Anticommuting sets for a cluster–Ising model on a graph of six sites and seven bonds

Each site has a spin ½ with Pauli matrices X, Y, Z, and a string is a product of these. Enclose the lowest eigenvalue E₀ of
  (a) H = −X₁Z₂Z₃ − Z₁X₂Z₃ − Z₁Z₂X₃Z₄Z₅ − Z₃X₄Z₅ − Z₃Z₄X₅Z₆ − Z₅X₆ − Z₁Z₂ − Z₁Z₃ − Z₂Z₃ − Z₃Z₄ − Z₃Z₅ − Z₄Z₅ − Z₅Z₆
  (b) H = −X₁Z₂Z₃ − Z₁X₂Z₃ − Z₁Z₂X₃Z₄Z₅ − Z₃X₄Z₅ − Z₃Z₄X₅Z₆ − Z₅X₆ − 2X₁X₂ − 2X₁X₃ − 2X₂X₃ − 2X₃X₄ − 2X₃X₅ − 2X₄X₅ − 2X₅X₆

Bounds are rounded outwards (lower ones down, upper ones up). Percentages come from the rounded numbers as printed.

(a) Giving each term its own lowest eigenvalue, E₀ ≥ −13. These terms anticommute:
  X₁Z₂Z₃ with Z₁Z₂, Z₁Z₃
  Z₁X₂Z₃ with Z₁Z₂, Z₂Z₃
  Z₁Z₂X₃Z₄Z₅ with Z₁Z₃, Z₂Z₃, Z₃Z₄, Z₃Z₅
  Z₃X₄Z₅ with Z₃Z₄, Z₄Z₅
  Z₃Z₄X₅Z₆ with Z₃Z₅, Z₄Z₅, Z₅Z₆
  Z₅X₆ with Z₅Z₆
A sum Σ aP of mutually anticommuting strings squares to Σ a², so it is at least −√(Σ a²). Splitting the terms into such groups,
  −Z₁Z₃ − X₁Z₂Z₃ ≥ −√(1 + 1) = −√2
  −Z₁X₂Z₃ − Z₂Z₃ ≥ −√(1 + 1) = −√2
  −Z₃Z₄ − Z₃X₄Z₅ ≥ −√(1 + 1) = −√2
  −Z₃Z₅ − Z₁Z₂X₃Z₄Z₅ ≥ −√(1 + 1) = −√2
  −Z₄Z₅ − Z₃Z₄X₅Z₆ ≥ −√(1 + 1) = −√2
  −Z₅X₆ − Z₅Z₆ ≥ −√(1 + 1) = −√2
  −Z₁Z₂ ≥ −1
and E₀ ≥ −1 − 6√2 ≥ −9.4853.

Putting a = ⟨P⟩ gives Σ⟨P⟩² ≤ 1 on any such set. These inequalities can be added with weights, even where the sets overlap. The weighted sets
  1 × {Z₁X₂Z₃, Z₁Z₂}
  5 × {Z₁X₂Z₃, Z₂Z₃}
  4 × {X₁Z₂Z₃, Z₁Z₂}
  2 × {X₁Z₂Z₃, Z₁Z₃}
  2 × {Z₃X₄Z₅, Z₃Z₄}
  4 × {Z₃X₄Z₅, Z₄Z₅}
  3 × {Z₁Z₂X₃Z₄Z₅, Z₁Z₃}
  3 × {Z₁Z₂X₃Z₄Z₅, Z₃Z₄}
  5 × {Z₃Z₄X₅Z₆, Z₃Z₅}
  1 × {Z₃Z₄X₅Z₆, Z₄Z₅}
  5 × {Z₅X₆, Z₅Z₆}
add up to 6⟨X₁Z₂Z₃⟩² + 6⟨Z₁X₂Z₃⟩² + 6⟨Z₁Z₂X₃Z₄Z₅⟩² + 6⟨Z₃X₄Z₅⟩² + 6⟨Z₃Z₄X₅Z₆⟩² + 5⟨Z₅X₆⟩² + 5⟨Z₁Z₂⟩² + 5⟨Z₁Z₃⟩² + 5⟨Z₂Z₃⟩² + 5⟨Z₃Z₄⟩² + 5⟨Z₃Z₅⟩² + 5⟨Z₄Z₅⟩² + 5⟨Z₅Z₆⟩² ≤ 35. By Cauchy–Schwarz, with each squared coupling divided by its coefficient in that sum,
  ⟨H⟩² ≤ 35·(1/6 + 1/6 + 1/6 + 1/6 + 1/6 + 1/5 + 1/5 + 1/5 + 1/5 + 1/5 + 1/5 + 1/5 + 1/5) = 511/6,
so E₀ ≥ −9.2286.

For an upper bound, take these blocks side by side (unnormalized, with Z = 1 on ↑):
  |↑↑↓⟩ − 2|↑↓↓⟩ − 2|↓↑↓⟩ − |↓↓↑⟩ − 7|↓↓↓⟩ on sites 1, 2 and 3, with ⟨Z₃⟩ = −57/59, ⟨Z₁Z₂⟩ = 43/59, ⟨Z₁Z₃⟩ = ⟨Z₂Z₃⟩ = 47/59, ⟨X₁Z₂Z₃⟩ = ⟨Z₁X₂Z₃⟩ = 32/59, ⟨Z₁Z₂X₃⟩ = 14/59
  |↑↓↑⟩ − 2|↑↓↓⟩ + |↓↑↑⟩ + |↓↑↓⟩ + 3|↓↓↑⟩ − 7|↓↓↓⟩ on sites 4, 5 and 6, with ⟨Z₄⟩ = −11/13, ⟨Z₅⟩ = −61/65, ⟨X₄Z₅⟩ = −34/65, ⟨Z₄Z₅⟩ = 51/65, ⟨Z₅X₆⟩ = 48/65, ⟨Z₅Z₆⟩ = 43/65, ⟨Z₄X₅Z₆⟩ = −4/13
A term's mean is the product of its parts' means in the blocks. This gives ⟨H⟩ = −32/59 − 32/59 − (14/59)·(51/65) − (−57/59)·(−34/65) − (−57/59)·(−4/13) − 48/65 − 43/59 − 47/59 − 47/59 − (−57/59)·(−11/13) − (−57/59)·(−61/65) − 51/65 − 43/65 ≤ −8.3043.

Hence −9.2286 ≤ E₀ ≤ −8.3043, a gap of 11% of the trial energy's depth below the spectrum's mean (at 0). Numerically (uncertified) E₀ ≈ −8.5692, so the lower bound has 71% of the slack. In the numerical ground state the sets have Σ⟨P⟩² ≈ 0.85, 0.93, 0.85, 0.93, 0.93, 0.89, 0.76, 0.77, 0.90, 0.81, 0.97. Equality in the bound would need, among other things, ⟨Z₁Z₂X₃Z₄Z₅⟩ ≈ 0.63, ⟨Z₃Z₄X₅Z₆⟩ ≈ 0.63 and ⟨Z₅Z₆⟩ ≈ 0.76, where that state has 0.36, 0.47 and 0.61.

(b) Term by term, E₀ ≥ −20. These terms anticommute:
  X₁Z₂Z₃ with X₁X₂, X₁X₃, X₃X₄, X₃X₅
  Z₁X₂Z₃ with X₁X₂, X₂X₃, X₃X₄, X₃X₅
  Z₁Z₂X₃Z₄Z₅ with X₁X₃, X₂X₃, X₃X₄, X₃X₅, X₅X₆
  Z₃X₄Z₅ with X₁X₃, X₂X₃, X₃X₄, X₄X₅, X₅X₆
  Z₃Z₄X₅Z₆ with X₁X₃, X₂X₃, X₃X₅, X₄X₅, X₅X₆
  Z₅X₆ with X₃X₅, X₄X₅, X₅X₆
Grouping the terms,
  −2X₁X₃ − X₁Z₂Z₃ ≥ −√(4 + 1) = −√5
  −2X₂X₃ − Z₁X₂Z₃ ≥ −√(4 + 1) = −√5
  −2X₃X₄ − Z₃X₄Z₅ ≥ −√(4 + 1) = −√5
  −2X₃X₅ − Z₁Z₂X₃Z₄Z₅ ≥ −√(4 + 1) = −√5
  −2X₄X₅ − Z₅X₆ ≥ −√(4 + 1) = −√5
  −2X₅X₆ − Z₃Z₄X₅Z₆ ≥ −√(4 + 1) = −√5
  −2X₁X₂ ≥ −2
and E₀ ≥ −2 − 6√5 ≥ −15.4165.

The weighted sets
  1 × {Z₁X₂Z₃, X₁X₂}
  3 × {Z₁X₂Z₃, X₂X₃}
  2 × {X₁Z₂Z₃, X₁X₂}
  1 × {X₁Z₂Z₃, X₃X₄}
  1 × {Z₃X₄Z₅, X₁X₃}
  2 × {Z₃X₄Z₅, X₄X₅}
  2 × {Z₁Z₂X₃Z₄Z₅, X₁X₃}
  2 × {Z₁Z₂X₃Z₄Z₅, X₃X₄}
  3 × {Z₅X₆, X₃X₅}
  1 × {Z₃Z₄X₅Z₆, X₄X₅}
  3 × {Z₃Z₄X₅Z₆, X₅X₆}
add up to 3⟨X₁Z₂Z₃⟩² + 4⟨Z₁X₂Z₃⟩² + 4⟨Z₁Z₂X₃Z₄Z₅⟩² + 3⟨Z₃X₄Z₅⟩² + 4⟨Z₃Z₄X₅Z₆⟩² + 3⟨Z₅X₆⟩² + 3⟨X₁X₂⟩² + 3⟨X₁X₃⟩² + 3⟨X₂X₃⟩² + 3⟨X₃X₄⟩² + 3⟨X₃X₅⟩² + 3⟨X₄X₅⟩² + 3⟨X₅X₆⟩² ≤ 21. By Cauchy–Schwarz,
  ⟨H⟩² ≤ 21·(1/3 + 1/4 + 1/4 + 1/3 + 1/4 + 1/3 + 4/3 + 4/3 + 4/3 + 4/3 + 4/3 + 4/3 + 4/3) = 931/4,
so E₀ ≥ −7√19/2 ≥ −15.2562.

For an upper bound, take these blocks side by side:
  |↑⟩ − |↓⟩ on site 1, with ⟨X₁⟩ = −1, ⟨Z₁⟩ = 0
  6|↑↑⟩ − 7|↑↓⟩ − 7|↓↑⟩ + 6|↓↓⟩ on sites 2 and 3, with ⟨X₂⟩ = ⟨X₃⟩ = −84/85, ⟨Z₃⟩ = ⟨X₂Z₃⟩ = ⟨Z₂X₃⟩ = 0, ⟨X₂X₃⟩ = 1, ⟨Z₂Z₃⟩ = −13/85
  5|↑↑⟩ − 6|↑↓⟩ − 5|↓↑⟩ + 6|↓↓⟩ on sites 4 and 5, with ⟨X₄⟩ = −1, ⟨X₅⟩ = −60/61, ⟨Z₅⟩ = −11/61, ⟨X₄X₅⟩ = 60/61, ⟨X₄Z₅⟩ = 11/61, ⟨Z₄X₅⟩ = ⟨Z₄Z₅⟩ = 0
  |↑⟩ − |↓⟩ on site 6, with ⟨X₆⟩ = −1, ⟨Z₆⟩ = 0
This gives ⟨H⟩ = −(−1)·(−13/85) − (−11/61)·(−1) − 2·(−1)·(−84/85) − 2·(−1)·(−84/85) − 2 − 2·(−84/85)·(−1) − 2·(−84/85)·(−60/61) − 2·(60/61) − 2·(−60/61)·(−1) = −1202/85 ≤ −14.1411.

Hence −15.2562 ≤ E₀ ≤ −14.1411, a gap of 7.9% of the trial energy's depth below the spectrum's mean (at 0). Numerically E₀ ≈ −14.3766, so the lower bound has 79% of the slack. In the ground state the sets have Σ⟨P⟩² ≈ 0.98, 0.96, 0.98, 0.96, 0.96, 0.96, 0.96, 0.95, 0.95, 0.96, 0.95. Equality in the bound would need, among other things, ⟨Z₃X₄Z₅⟩ ≈ 0.46, ⟨X₁Z₂Z₃⟩ ≈ 0.46 and ⟨Z₅X₆⟩ ≈ 0.46, where that state has 0.11, 0.14 and 0.18.